Effective mass along ∇z from the ground state's density, in a tetragonal lattice with space group P4₃22

In the infinite continuum, H = −∇² + (∇²√ρ)/√ρ has ground state √ρ, where

ρ = 1 − 0.25 C₁ + 0.2 C₂
C₁ = cos x + cos y
C₂ = sin x sin z + sin y cos z

The coordinates are the phases of the reciprocal basis vectors, in which ∇² = ∂x² + ∂y² + 1.5∂z². For small k along ∇z the lowest band is φ|k|². Bound φ = m/m*, which is also a mean-field condensate's superfluid fraction at this density.

Bounds are rounded outwards (lower ones down, upper ones up). Percentages come from the printed numbers.

For periodic u, the state √ρ exp(iκ(z + u)) has energy κ²J, where J = ⟨ρ|∇(z + u)|²⟩ is a mean over the cell. The best u is exact to order κ², so φ = min J/1.5. Subdividing the cell proves 0.42 ≤ ρ ≤ 1.58, so φ ≥ 0.42. By Cauchy–Schwarz, any conserved current also gives a lower bound. A uniform one gives φ ≥ 1/⟨1/ρ⟩ ≥ 0.90, and straight streamlines (Leggett) the mean of each line's harmonic mean, φ ≥ 0.97. At fixed z, ρ averages to 1, so no u(z) improves on φ ≤ 1.

Any u has a residual r = ∇·ρ∇(z + u), and correcting it would lower J by exactly ⟨r (−∇·ρ∇)⁻¹ r⟩. Replacing ρ there by its extremes puts the minimum between J − R/0.42 and J − R/1.58, where R = ⟨r (−∇²)⁻¹ r⟩. These five waves are needed, with −∇²f = tf:

wave | t | mean square
f₁ = sin x cos z − sin y sin z | 2.5 | 1/2
f₂ = cos x sin y sin z − sin x cos y cos z | 3.5 | 1/4
f₃ = sin 2x cos z − sin 2y sin z | 5.5 | 1/2
f₄ = sin x sin y cos 2z | 8 | 1/8
f₅ = cos 2x sin 2z − cos 2y sin 2z | 10 | 1/2

∇z·∇C₁ = 0 and ∇z·∇C₂ = 1.5 f₁. So u = 0 has r = 0.3 f₁ and R = 0.3²×(1/2)/2.5 ≈ 0.01800, giving 0.971 ≤ φ ≤ 0.993. Next vary u in f₁.

−∇·(C₁∇f₁) = −(5/2) f₂ + (7/4) f₃
−∇·(C₂∇f₁) = 4 f₄ − (5/4) f₅

With coefficient c₁, J = 1.5 − 0.3 c₁ + 1.25 c₁². Near its minimum, u = 0.12 f₁ has J ≈ 1.482000 and
r = −0.075 f₂ + 0.0525 f₃ − 0.096 f₄ + 0.03 f₅.
Then R ≈ 0.000841 (48% from f₂, 30% from f₃, 17% from f₄ and the rest from f₅), so 0.98666 ≤ φ ≤ 0.98765. The best u has the symmetry of ∇z·∇ρ, and all such waves up to a cutoff give:

symmetrized waves in u | J/1.5 ≤ | φ ≥ | φ ≤ | width/(1 − φ) | time
1 with t ≤ 2.5 | 0.98801 | 0.98666 | 0.98765 | 7.8% | 2 ms
3 with t ≤ 5 | 0.98773 | 0.98697 | 0.98753 | 4.4% | 0.6 ms
7 with t ≤ 7 | 0.98753 | 0.98718 | 0.98744 | 2.1% | 0.5 ms
16 with t ≤ 11.5 | 0.987369 | 0.987353 | 0.987365 | 0.095% | 0.7 ms
36 with t ≤ 20 | 0.9873618 | 0.9873599 | 0.9873613 | 0.011% | 0.9 ms
80 with t ≤ 33.5 | 0.98736083 | 0.98736077 | 0.98736082 | 0.00040% | 2 ms

So 1.01280097 ≤ m*/m ≤ 1.01280103. Second order in ρ − 1 gives 1 − 0.01800/1.5, which is provably too high, by about 5.1% of 1 − φ. Along ∇x, φ lies in [0.9630, 0.9631], so that direction is heavier.

Changing the modulation gives:

ρ | second order | certified φ
1 − 0.125 C₁ + 0.1 C₂ | 0.9970 | [0.9969, 0.9970]
1 + 0.2 C₂ | 0.9880 | [0.9878, 0.9879]
1 − 0.25 C₁ | 1 | 1